The one-dimensional soft-Coulomb model of [He–H–He–H]³⁺

Three electrons on a continuous line repel by w(r) = 1/√(r² + 0.25), in atomic units. Fixed nuclei of charges 2, 1, 2 and 1 at x = −4.5, −1.5, 1.5 and 4.5 attract each with v(x) = −2/√((x + 4.5)² + 0.25) − 1/√((x + 1.5)² + 0.25) − 2/√((x − 1.5)² + 0.25) − 1/√((x − 4.5)² + 0.25). E is the lowest doublet, and E′ the lowest quartet. Nuclear repulsion is not included.

Bounds, including those on v and orbital energies, are rounded outwards (lower ones down, upper ones up). Gaps come from the printed numbers.

Cutting the line at ±10 with Neumann conditions can only lower E, and v ≥ −0.723 outside. With one, two or three electrons out there, their repulsion dropped and the rest bounded as below, the energy is at least −7.001 − 0.723 = −7.724, −3.698 − 2 × 0.723 = −5.144 or −3 × 0.723 = −2.169. So a lower bound for |x| < 10 holds on the whole line, up to −7.724.

At the nuclei, v(−4.5) = −4 − 1/√9.25 − 2/√36.25 − 1/√81.25 = −4.772, v(−1.5) = −2/√9.25 − 2 − 2/√9.25 − 1/√36.25 = −3.481, v(1.5) = −2/√36.25 − 1/√9.25 − 4 − 1/√9.25 = −4.990 and v(4.5) = −2/√81.25 − 1/√36.25 − 2/√9.25 − 2 = −3.046. Inside the cuts, orbitals 1 to 7 have energies of at least −3.698, −3.476, −2.734, −2.357, −2.079, −1.826, −1.429. Dropping w gives E ≥ −2 × 3.698 − 3.476 = −10.872.

A preliminary trial state gives E ≤ −9.25. Bazley's inequality w ≥ P[P(w + c)⁻¹P]⁻¹P − c holds for any projection P and shift c > 0. If P keeps the orbital products with energy under the cutoff −9.25 + 3c, all others stay at or above −9.25, and a finite matrix gives the bound. Projected singly, the pairs in the orbitals (1,1,2), even or odd under exchange, would trade means for harmonic means:
pair | number | ⟨w⟩ | 1/⟨1/(w + 0.2)⟩ − 0.2
(1,1) even | 1 | 1.359 | 1.192
(1,2) odd | 1.5 | 0.173 − 0.0001 ≈ 0.173 | 0.171
(1,2) even | 0.5 | 0.173 + 0.0001 ≈ 0.173 | 0.171
First order is about −10.872 + 1.359 + 1.5 × 0.173 + 0.5 × 0.173 ≈ −9.167. The cutoff −8.65 keeps 23 doublets and gives −9.336. The best trial state's main configurations in the first eight orbitals have these uncertified weights.
orbitals | energy | in that matrix's lowest state | in the best trial state
(1,1,2) | −2 × 3.698 − 3.476 = −10.872 | 0.9432 | 0.8775
(1,2,3) | −3.698 − 3.476 − 2.734 = −9.908 | 0.0311 | 0.0628
(1,2,4) | −3.698 − 3.476 − 2.357 = −9.531 | 0.0185 | 0.0308
(1,2,5) | −3.698 − 3.476 − 2.079 = −9.253 | 0.0038 | 0.0073
(1,2,7) | −3.698 − 3.476 − 1.429 = −8.603 | left out | 0.0047
(1,2,2) | −3.698 − 2 × 3.476 = −10.650 | 0.0015 | 0.0031
(2,3,5) | −3.476 − 2.734 − 2.079 = −8.289 | left out | 0.0011
all others | – | 0.0019 | 0.0127

Rayleigh–Ritz with walls at ±10 gives upper bounds, and gaps are relative to w's effect, 1.61.
c | cutoff | Neumann states | lower | upper | gap | time
0.2 | −8.65 | 23 | −9.34 | −9.22 | 7.5% | 90 ms
0.5 | −7.75 | 63 | −9.302 | −9.246 | 3.5% | 0.12 s
1 | −6.25 | 202 | −9.280 | −9.258 | 1.4% | 0.17 s
2 | −3.25 | 923 | −9.2689 | −9.2629 | 0.37% | 0.86 s
So −9.2689 ≤ E ≤ −9.2629. Removing electrons in turn (the least spin is lowest, by Lieb–Mattis) leaves [He–H–He–H]⁴⁺ in [−7.00009, −7.00008], costing 2.26281 to 2.26882, then [He–H–He–H]⁵⁺ in [−3.69751, −3.69750], costing 3.30257 to 3.30259.

The same method encloses the other state.
state | bound without w (inside the cuts) | main orbitals and weight | lower | upper | minus E
lowest quartet | −9.908 | (1,2,3), 99% | −9.002553 | −9.002455 | [0.260347, 0.266445]

Moving the four nuclei gives:
spacings | nuclear repulsion | that plus E | E′ − E
2, 2, 2 | 6w(2) + 5w(4) + 2w(6) = 4.4830 | [−6.2107, −6.2059] | [0.4669, 0.4733]
2.5, 2.5, 2.5 | 6w(2.5) + 5w(5) + 2w(7.5) = 3.6145 | [−6.2264, −6.2172] | [0.33748, 0.34729]
3, 3, 3 | 6w(3) + 5w(6) + 2w(9) = 3.02512 | [−6.2438, −6.2377] | [0.260347, 0.266445]
3.5, 3.5, 3.5 | 6w(3.5) + 5w(7) + 2w(10.5) = 2.5998 | [−6.279, −6.267] | [0.21731, 0.23041]
4.5, 4.5, 4.5 | 6w(4.5) + 5w(9) + 2w(13.5) = 2.0279 | [−6.361, −6.334] | [0.18771, 0.21475]
The total falls at each step outwards.